The Neumann gap of a polyomino of 18 squares

· · · A · B · ·
· · C D E F · ·
· · G H I J K L
M N O P · Q R ·

With ∂ψ/∂n = 0 on the boundary of these 18 unit squares, the continuum −∇² has λ₁ = 0. Bound λ₂. Where does the comparison with a graph lose?

Bounds are rounded outwards (lower ones down, upper ones up). Widths come from the printed bounds.

Let m be the mean of ψ on a square. Over adjacent pairs, Σ(m − m′)² ≤ ∫|∇ψ|², and the variance within the squares is at most ∫|∇ψ|²/π². Adding the variances between and within them gives 1/λ₂ ≤ 1/a + 1/π², where a is the gap of the squares' graph Laplacian.

Dropping CG, EI, FJ, OP and QR leaves a tree. Join every pair of squares by its path. By Cauchy–Schwarz, 18/a is at most the largest total length of the paths through one link.

link | smaller side | sizes | each side's summed distances to it | total length
HI | IJKLQR | 6, 12 | 11, 25 | 6×12 + 12×11 + 6×25 = 354
DH | ABCDEF | 6, 12 | 8, 28 | 6×12 + 12×8 + 6×28 = 336
IJ | JKLQR | 5, 13 | 6, 37 | 5×13 + 13×6 + 5×37 = 328
GH | GMNO | 4, 14 | 6, 32 | 4×14 + 14×6 + 4×32 = 268
GO | MNO | 3, 15 | 3, 46 | 3×15 + 15×3 + 3×46 = 228
JK | KLR | 3, 15 | 2, 51 | 3×15 + 15×2 + 3×51 = 228
DE | BEF | 3, 15 | 3, 42 | 3×15 + 15×3 + 3×42 = 216
NO | MN | 2, 16 | 1, 61 | 2×16 + 16×1 + 2×61 = 170
EF | BF | 2, 16 | 1, 57 | 2×16 + 16×1 + 2×57 = 162
MN | M | 1, 17 | 0, 77 | 17 + 77 = 94
BF | B | 1, 17 | 0, 73 | 17 + 73 = 90
KL | L | 1, 17 | 0, 67 | 17 + 67 = 84
KR | R | 1, 17 | 0, 67 | 17 + 67 = 84
JQ | Q | 1, 17 | 0, 55 | 17 + 55 = 72
AD | A | 1, 17 | 0, 47 | 17 + 47 = 64
CD | C | 1, 17 | 0, 47 | 17 + 47 = 64
HP | P | 1, 17 | 0, 41 | 17 + 41 = 58

So a ≥ 3/59 and λ₂ ≥ 0.0505. The full Laplacian has the diagonal (1, 1, 2, 4, 3, 3, 3, 4, 3, 4, 3, 1, 1, 2, 3, 2, 2, 2). With 0.143 taken off it, the pivots are 0.857, 0.857, 1.86, 2.15, 2.39, 1.27, 2.15, 2.47, 1.56, 1.71, 2.27, 0.417, 0.857, 0.690, 0.504, −4.28, 1.42, 0.0029. Only P's is negative, so a > 0.143 and λ₂ ≥ 0.140. From above, try a bilinear ψ with these corner values:

  ·   ·   ·   3   4  −8  −8   ·   ·
  ·   ·   7   5   2  −6  −8   ·   ·
  ·   ·   9   7   1  −6 −12 −18 −19
 24  22  15  10   4  −9 −14 −17 −19
 24  22  17  11   9 −14 −15 −16   ·

Summed from A to R, ∫|∇ψ|² = (22 + 16 + 48 + 132 + 340 + 136 + 204 + 270 + 636 + 220 + 132 + 16 + 24 + 226 + 196 + 166 + 124 + 28)/6 = 1468/3, ∫ψ² = (448 + 2032 + 1788 + 570 + 352 + 2368 + 3882 + 1224 + 534 + 3892 + 8436 + 11998 + 19056 + 13108 + 6418 + 2680 + 6142 + 8662)/36 = 46795/18 and ∫ψ = 5/4. Without its mean, ψ gives λ₂ ≤ 0.189. On triangles of diameter h, Crouzeix–Raviart elements with Liu's correction, and conforming linear ones, give these lower and upper bounds:

h | edges | lower | upper | width/upper | time
1 | 122 | 0.154 | 0.191 | 19% | 10 ms
1/2 | 460 | 0.163 | 0.179 | 8.9% | 30 ms
1/4 | 1784 | 0.1678 | 0.1736 | 3.3% | 50 ms
1/8 | 7024 | 0.1695 | 0.1718 | 1.3% | 0.3 s (also bounding λ₃ to λ₆)

Test each step on an accurate normalized trial state, of energy 0.1706 (uncertified). Its Σ(m − m′)² is 0.1436, which is 84% of that energy. Its means carry 98.7% of the norm, and their Rayleigh quotient on the graph is 0.145, against a ≈ 0.143. The largest jumps in m are 0.15 at HI, 0.15 at IJ, 0.12 at DE and 0.11 at NO.